Two-sided bounds on the π ionization energies of 4-fluoroaniline

4-Fluoroaniline, C₆H₆FN, is the planar ring C(NH₂)–CH–CH–C(F)–CH–CH, numbered 1 to 6 in that order, with N7 on C1 and F8 on C4. The ring atoms lie on a circle in the yz plane, with z pointing from its centre to C1 and numbers increasing from +z towards +y, and outside bonds are radial (120° angles within substituents). Its bonds, and their symmetric copies, are C1–C2 = 1.41, C2–C3 = 1.40, C3–C4 = 1.39, C1–N7 = 1.38, C4–F8 = 1.35, N–H = 1.01 and C–H = 1.09 Å. Ĥ is the Coulomb Hamiltonian of 10 π electrons (48 more are frozen) in 8 orbitals: π₁² π₂² π₃² π₄² π₅² of Hartree–Fock (RHF) in cc-pVDZ, and the 3 virtual π combinations closest to the STO-3G space. Its rounded integrals define a finite-basis problem, not the continuum one. Energies are in eV, with totals counted from E(RHF) = −384.607 Eh. The Fock levels are π₁ −18.34 (85% on F8), π₂ −14.54, π₃ −12.06 (41% on N7), π₄ −9.38 (26% each on C2 and C6), π₅ −7.71 (24% on C4), π₆ 6.24 (26% each on C3 and C5), π₇ 6.93 (34% on C1) and π₈ 12.62 (20% on C1). Percentages are uncertified weights of orbitals on atoms and, below, of vectors in excitations i → a of the RHF determinant (only the largest are listed).

ψ is the lowest of 616 ¹A₁ states (in C₂v). Bound the vertical ionization energies I₁ ≤ I₂ ≤ …, counted within each symmetry, to ²B₁ and ²A₂ states of C₆H₆FN⁺ in the same orbitals, with trial spaces of up to n + 1 holes and n particles (1h, 2h1p, …) and sharp floors under higher levels. Bounds are rounded outwards. Widths are taken from the printed bounds; other table entries, intermediate steps and diagnostics use unrounded values.

As exceptions, the intervals for I + ε and comparisons between bounds come from the printed numbers. In the tables, the Ritz value θ₁ is an upper bound, and so is rounded up.

A converged Temple bound fixes ψ's energy at −1.7906. Counted from there, Ritz values θ_j are upper bounds on I_j. Let W be the Gram matrix of their residuals, with W₁₁ = σ₁². Let β_m be level m + 1, rounded down after an untimed diagonalization and proved by a Cholesky factorization, so that I_(m+1) ≥ β_m. If θ_m < β_m, the eigenvalues of the m×m matrix θ_j δ_jk − W_jk/√((β_m − θ_j)(β_m − θ_k)) are lower bounds on I₁ to I_m (Lehmann; Temple for m = 1).

²B₁ has 1204 states, beginning with 89% π₅ hole, 77% π₃ hole, 59% π₂ hole and 58% π₅² → π₇, and β₁ = 11.03, β₂ = 12.93 and β₃ = 13.90. The bare π₅ hole has θ = 7.707 + 1.791, and 30% of its variance is from 2h1p terms; its largest part is 12% π₄² π₅ → π₆². At 3h2p, θ₁ = 7.660, θ₂ = 11.184, W₁₁ = 3.633, W₂₂ = 5.212 and |W₁₂| = 0.8713. Temple gives I₁ ≥ 7.660 − 3.633/(11.03 − 7.660) ≈ 6.58. For m = 2 the diagonal is 7.660 − 3.633/5.270 = 6.97 and 11.184 − 5.212/1.746 = 8.20, and the coupling 0.8713/√(5.270×1.746) = 0.287, so I₁ ≥ 6.90 and I₂ ≥ 8.26.
space | size | ms | θ₁ | σ₁ | I₁ ≥ (m = 1) | I₁ ≥ (m = 2) | I₁ ≥ (m = 3) | I₂ without β₁ | I₃ without β₂
1h | 4 | 5 | 9.50 | 6.23 | −15.81 | – | – | ≤ 13.85 | ≤ 16.34
2h1p | 46 | 5 | 8.78 | 5.26 | −3.50 | −51.35 | – | [2.17, 12.46] | ≤ 14.48
3h2p | 246 | 9 | 7.67 | 1.91 | 6.58 | 6.90 | 2.40 | [8.26, 11.19] | [9.35, 13.22]
4h3p | 654 | 41 | 7.60 | 1.20 | 7.17 | 7.31 | 7.35 | [10.18, 11.08] | [10.95, 13.00]
5h4p | 1034 | 140 | 7.5662 | 0.230 | 7.5509 | 7.5562 | 7.5577 | [11.004, 11.033] | [12.70, 12.95]
6h5p | 1180 | 210 | 7.5655 | 0.110 | 7.5619 | 7.5632 | 7.5635 | [11.0248, 11.0316] | [12.915, 12.940]
At 6h5p, m = 3 is 1.8 times as tight as Temple. At 3h2p, m = 3 is 4.8 times looser than Temple.

²A₂ has 1148 states, beginning with 88% π₄ hole, 55% π₅² → π₆, 37% π₄² → π₆ and 22% π₄ π₅ → π₇, and β₁ = 14.32, β₂ = 15.82 and β₃ = 16.48. The bare π₄ hole has θ = 9.382 + 1.791, and 31% of its variance is from 2h1p terms; its largest part is 8.6% π₄ π₅² → π₇². At 2h1p, Temple gives I₁ ≥ 10.295 − 5.048²/(14.32 − 10.295) ≈ 3.96.
space | size | ms | θ₁ | σ₁ | I₁ ≥ (m = 1) | I₁ ≥ (m = 2) | I₁ ≥ (m = 3)
1h | 1 | 2 | 11.18 | 6.02 | −0.36 | – | –
2h1p | 34 | 5 | 10.30 | 5.05 | 3.96 | – | –
3h2p | 224 | 9 | 9.31 | 1.80 | 8.65 | 0.18 | –
4h3p | 626 | 36 | 9.24 | 0.986 | 9.04 | 9.08 | 9.09
5h4p | 993 | 120 | 9.2177 | 0.164 | 9.2123 | 9.2134 | 9.2138
6h5p | 1132 | 170 | 9.2173 | 0.0466 | 9.2167 | 9.2168 | 9.2169
At 5h4p, m = 3 is 1.4 times as tight as Temple. At 3h2p, m = 2 is 14 times looser than Temple.

The best bounds, including those from β, compare with Koopmans' theorem (ε is the Fock level, as rounded) as follows, for the distinct tabulated levels enclosed to within 2 eV:
state | largest part | I | width/I | Koopmans' −ε | I + ε
1 ²B₁ | 89% π₅ hole | [7.5635, 7.5655] | 0.026% | 7.71 | [−0.1465, −0.1445]
1 ²A₂ | 88% π₄ hole | [9.2169, 9.2173] | 0.0043% | 9.38 | [−0.1631, −0.1627]
2 ²B₁ | 77% π₃ hole | [11.03, 11.0316] | 0.015% | 12.06 | [−1.0300, −1.0284]
3 ²B₁ | 59% π₂ hole | [12.93, 12.940] | 0.077% | 14.54 | [−1.610, −1.600]